Bounds from concavity in the extended Hubbard model on a chain with triangles and four sites per cell at n = 1

Spin-½ electrons move on an infinite one-dimensional lattice with sites A, B, C and D in each cell. Each cell's bonds, with the far end's cell offset in brackets, are of four types:
  α: A–B
  β: B–C, B–D
  γ: C–D
  δ: C–D(1)
Coordination numbers are 1 for A, and 3 for B, C and D.

  H = Σ_bonds [−t T_ij + V q_i q_j] + Σ_sites (U/2) q_i²,

with T_ij = Σ_σ (c†_iσ c_jσ + h.c.) and q_i = n_i − 1. Here t = 1, V = −0.5 and U = 4. There is n = 1 electron per site, and e is the ground-state energy per site. What do energy bounds at other values of U prove about w = ⟨∂H/∂U⟩ per site, in any ground state at U = 4?

Bounds on e and w are rounded outwards (lower ones down, upper ones up). Gaps come from the printed numbers.

Here w = 0.125⟨q_i² on A⟩ + 0.125⟨q_i² on B⟩ + 0.25⟨q_i² on C and D⟩, averaged over equivalent terms. The ground state at U = 4 is a trial state at any other U, so e(U) ≤ e(4) + (U − 4)w. A lower bound at a larger U therefore limits w from below, and one at a smaller U from above.

Lower bounds come from Anderson's argument. In a symmetry-averaged state equivalent terms have equal means, so one cell of H − μ Σ q_i has the same mean as any cluster operator h with the same total coefficient for each type of term. That mean is at least the lowest level of h over all particle numbers, or the sum of these if several clusters share h. The equivalent sites are C ~ D. The coefficients are optimized on the sites A0 B0 C0 D0 (I) and B0 C0 D0 D1 (II), and then on A0 B0 C0 D0 A1 B1 C1 D1, there with T_ij and S_i·S_j allowed on further pairs (S_i the spin at i), in 7 s a point. Sites are named by position, so B1 is site B of cell 1. Upper bounds are from matrix-product states of bond dimension up to 56. The gap between the two is given relative to the energy that the upper bound gains over uncorrelated sites, filled at random so as to minimize just the on-site terms. These have energy 0.

At U = 4, with sites numbered from 1 as listed, the coefficients on four sites, at μ = 0.02, round to
  h on I = −T_12 − 1.19(T_23 + T_24)/2 − 0.19 T_34 + 2 q_1² + 1.92 q_2² + 0.32(q_3² + q_4²)/2 − 0.5 q_1 q_2 − 0.68(q_2 q_3 + q_2 q_4)/2 − 0.26 q_3 q_4 − 0.02 q_1 + 0.1 q_2 − 0.22(q_3 + q_4)/2.
  h on II = −0.59 T_12 − 0.22 T_13 − 0.81 T_23 − T_24 + 0.08 q_1² + 2.74 q_2² + 0.3 q_3² + 0.64 q_4² + 0.07 q_1 q_2 − 0.39 q_1 q_3 − 0.24 q_2 q_3 − 0.5 q_2 q_4 − 0.12 q_1 + 0.11 q_2 − 0.13 q_3 + 0.2 q_4.
With 0, 1, 2, … electrons the lowest levels are about 2.94, 0.67, −0.91, −1.230, −1.233, −1.203, −1.233, 0.36, 2.66 on I; 2.64, −0.06, −1.31, −1.482, −1.482, −1.471, −1.487, −0.10, 2.76 on II. The proved minima give e ≥ [−1.2331 − 1.4870]/4 ≥ −0.681. A separate certificate, not shown, has less rounded coefficients, and its own minima over all particle numbers give −0.678.

At U = 8, the coefficients on four sites, at μ = −0.14, round to
  h on I = −T_12 − 1.19(T_23 + T_24)/2 − 0.19 T_34 + 4 q_1² + 3.77 q_2² + 0.51(q_3² + q_4²)/2 − 0.5 q_1 q_2 − 1.28(q_2 q_3 + q_2 q_4)/2 − 0.57 q_3 q_4 + 0.14 q_1 + 0.15 q_2 − 0.02(q_3 + q_4)/2.
  h on II = −0.59 T_12 − 0.22 T_13 − 0.81 T_23 − T_24 + 0.23 q_1² + 6.02 q_2² + 0.46 q_3² + 1.01 q_4² + 1.1 q_1 q_2 − 0.82 q_1 q_3 + 0.07 q_2 q_3 − 0.5 q_2 q_4 − 0.01 q_1 + 0.16 q_2 − 0.03 q_3 + 0.17 q_4.
The levels are about 5.66, 1.77, −0.721, −0.728, −0.729, −0.58, −0.724, 2.03, 6.20 on I; 7.28, 0.44, −0.864, −0.860, −0.867, −0.69, −0.872, 0.72, 7.86 on II. The proved minima give e ≥ [−0.7293 − 0.8721]/4 ≥ −0.401. A separate certificate with less rounded coefficients gives −0.399.

The table's other lower bounds, including all those on 8 sites, come from separate certificates that are not shown. Unless stated otherwise, what follows uses the better lower bound in each row.
U | lower bound, 4 sites | lower bound, 8 sites | upper bound | gap
0 | −1.361 | −1.317 | – | –
1 | −1.125 | −1.090 | – | –
2 | −0.942 | −0.901 | −0.858 | 5.0%
3 | −0.796 | −0.749 | – | –
4 | −0.678 | −0.628 | −0.589 | 6.6%
6 | −0.509 | −0.461 | – | –
8 | −0.399 | −0.358 | −0.340 | 5.3%
12 | −0.273 | −0.245 | – | –
16 | −0.205 | −0.186 | – | –

The chords from U = 4 are:
  to 0: w ≤ (−0.589 + 1.317)/4 ≤ 0.182
  to 1: w ≤ (−0.589 + 1.090)/3 ≤ 0.167
  to 2: w ≤ (−0.589 + 0.901)/2 ≤ 0.156
  to 3: w ≤ (−0.589 + 0.749) ≤ 0.160
  to 6: w ≥ (−0.461 + 0.589)/2 ≥ 0.064
  to 8: w ≥ (−0.358 + 0.589)/4 ≥ 0.057
  to 12: w ≥ (−0.245 + 0.589)/8 ≥ 0.043
  to 16: w ≥ (−0.186 + 0.589)/12 ≥ 0.033
So 0.064 ≤ w ≤ 0.156, from U = 6 and 2. The trial state has 0.102 (uncertified). With four sites the range is 0.047 to 0.177. The short chord to 3 is not the best, and over so small a step the gap 0.039 amounts to 0.039 in w.

At U = 2 the best chords go to 4 and 0: w ≥ (−0.628 + 0.858)/2 ≥ 0.115 and w ≤ (−0.858 + 1.317)/2 ≤ 0.230, against 0.169 in the trial state.
At U = 8 the best chords go to 12 and 6: w ≥ (−0.245 + 0.340)/4 ≥ 0.023 and w ≤ (−0.340 + 0.461)/2 ≤ 0.061, against 0.037 in the trial state.
Thus w falls by at least 0.054 from U = 2 to 8. Concavity also fills in the table: e(5) is at least the average of −0.628 and −0.461, so at least −0.545, and at most −0.589 + 1 × (0.156) ≤ −0.433.